Sums of squares for the gap of a 4-state chain with a matrix-product ground state

On an infinite chain with the states |0⟩, |1⟩, |2⟩, |3⟩, Ω has amplitudes ⋯A(s₁)A(s₂)⋯, where
A(0) = [[1,2], [0,2]]
A(1) = [[1,1], [−2,2]]
A(2) = [[0,1], [0,0]]
A(3) = [[0,0], [0,2]]
In H = Σhᵢ, each h projects 2 adjacent sites on the kernel of their density matrix in Ω. Bound the bulk gap Δ.

All bounds are rounded outwards (lower ones down, upper ones up). The percentage width comes from the printed bounds, as does the percentage after “at least”, which is rounded down.

The entries of A(s₁)A(s₂) give the 2-site states that occur in Ω:
(1,1): |00⟩ − 3|01⟩ + |10⟩ − |11⟩ − 2|21⟩
(1,2): 6|00⟩ + 5|01⟩ + |02⟩ + 4|03⟩ + 4|10⟩ + 3|11⟩ + |12⟩ + 2|13⟩ + 2|20⟩ + 2|21⟩ + 2|23⟩
(2,1): −4|01⟩ − 2|10⟩ − 6|11⟩ − 4|31⟩
(2,2): 4|00⟩ + 4|01⟩ + 4|03⟩ + 2|11⟩ − 2|12⟩ + 4|13⟩ + 4|30⟩ + 4|31⟩ + 4|33⟩
They span 4 of 16 dimensions. Products of length 1 span all 2×2 matrices and 2 sites have exactly 4 zero-energy states. So on any longer stretch those differ only by their end indices, and Ω is the infinite chain's only one. The range of h, split into the parts P that it does not mix, is the orthogonal complement, spanned by these vectors:
P₁: |22⟩
P₂: |32⟩
P₃: |20⟩ − |23⟩; |30⟩ − |33⟩; |03⟩ − |13⟩ − |20⟩; |13⟩ − |20⟩ − |30⟩; 2|02⟩ − |20⟩; |10⟩ − |11⟩ − |12⟩ − |13⟩ + |21⟩ + |31⟩; 2|12⟩ − |23⟩ + |30⟩; |00⟩ + |01⟩ − |02⟩ − |03⟩ − |20⟩ − |21⟩ − |23⟩ − |31⟩; |00⟩ − |01⟩ + |02⟩ − |10⟩ + |11⟩ − |12⟩ − |13⟩ + |21⟩; |00⟩ + |01⟩ + |02⟩ − |03⟩ − |10⟩ − |11⟩ + |12⟩ − |21⟩ − |30⟩ + |31⟩

The transfer map E(X) = ΣA(s)XA(s)ᵀ is [[2,3,3,6], [−2,4,−2,6], [−2,−2,4,6], [4,−4,−4,12]] on X₁₁,X₁₂,X₂₁,X₂₂. From (x − 6)(x − 12)(x² − 4x + 40) = 0 its top eigenvalue is λ = 12, with left eigenvector L = [[2,−1], [−1,4]] and right R = [[6,3], [3,7]]. The next in modulus is 6.32e^(±0.40πi), so the correlation length is 1.56.

One site has density matrix [[68,46,10,39], [46,73,6,22], [10,6,7,−7], [39,22,−7,56]]/204. A single mode Σₓe^(ikx)(Oₓ − ⟨O⟩)Ω is orthogonal to Ω, so Δ is at most its energy f/S, where f and S are the Fourier sums over all x of ⟨O₀†HOₓ⟩ and of the connected Cₓ = ⟨O₀†Oₓ⟩. Cₓ and S come from unrounded values. The 9 best distinct bounds from the |s⟩⟨t|, with k the best multiple of π/2 or π/3 for each O:
O | ⟨O⟩ | C₀, C₁, C₂ | f | k | S | Δ ≤
|0⟩⟨0| | 1/3 | 2/9, 11/408, −11/612 | 0.2447 + 0.01760 cos k | π/3 | 0.2995 | 0.847
|0⟩⟨2| | 5/102 | 83/2601, 23/6936, −0.00125 | 0.027061 − 0.0042919 cos k | 0 | 0.038328 | 0.595
|0⟩⟨3| | 13/68 | 0.238, 0.0321, 7/7803 | 0.2236 − 0.04849 cos k | 0 | 0.2958 | 0.592
|1⟩⟨0| | 23/102 | 0.282, −19/10404, 0.00410 | 0.3178 − 0.03196 cos k | 0 | 0.3042 | 0.940
|1⟩⟨1| | 73/204 | 0.230, 15/578, −0.0159 | 0.2116 − 0.005190 cos k | π/3 | 0.3020 | 0.693
|1⟩⟨2| | 1/34 | 29/867, 59/10404, −1/20808 | 0.0332 + 0.00101 cos k | 0 | 0.0464 | 0.738
|1⟩⟨3| | 11/102 | 0.263, 0.0341, −0.00210 | 0.1804 − 0.05651 cos k | 0 | 0.3628 | 0.342
|3⟩⟨1| | 11/102 | 0.346, 0.0341, −0.00210 | 0.444 − 0.0162 cos k | 0 | 0.446 | 0.960
|3⟩⟨2| | −7/204 | 0.0331, −49/41616, 0.000729 | 0.04112 − 0.01097 cos k | 0 | 0.03302 | 0.914
Optimizing a plane wave of one tensor B that replaces the A's on 1, 2, 3, 4 sites (12, 48, 192, 768 parameters, 4 s) gives Δ ≤ 0.121, 0.109, 0.107, 0.107 at k = 0.

Lower bounds. Let εₘ be the least nonzero level of m consecutive terms with open ends. Terms more than 1 apart commute, so their products are ≥ 0, and ‖h‖ ≤ 1. Squaring the block and adding its translates, as Knabe did, then gives Δ ≥ (mεₘ − 1)/(m − 1), which no length below makes positive. More flexibly, a semidefinite program makes Σᵢⱼhᵢhⱼ/(m − |i − j|) − γΣhᵢ/m + Y⊗1 − 1⊗Y ≥ 0 on the block, where Y acts on the excited states of m − 1 terms, within each class of strings that they connect. Over all translates Y cancels and only distant products are missing, so H² ≥ γH and Δ ≥ γ.
m | largest matrix | εₘ ≥ | unknowns in Y | γ | seconds
2 | 62 | 0.1769 | 57 | fails (≈ −0.16) | 0.06
3 | 254 | 0.1350 | 1713 | 0.0392 | 5

What mattered at m = 3. Each version of that inequality is limited by a worst block state (uncertified), whose products at distance 0, 1, … add up to about the best γ, in units of its energy. With Y = 0 it has 22, 52, 26% of its energy on successive terms, whereas Y forces equal shares.
version | % of its energy in the leading parts of h | products by distance | γ
Y = 0 | P₃: 97, P₂: 2, P₁: 1 | 1.000, −1.304, 0.038 | none
no products beyond distance 1 | P₃: 97, P₂: 2, P₁: 1 | 1.000, −1.112 | none
full | P₃: 98, P₂: 2, the rest: <1 | 1.0000, −1.0319, 0.0711 | 0.0392
The best trial state puts <1, 3, 97% of its energy in P₁, P₂, P₃.

So 0.0392 ≤ Δ ≤ 0.107, a width of 63% of the upper bound. The level ε₃ exceeds Δ by at least 26%. A ring of 7 sites has gap 0.106 (uncertified).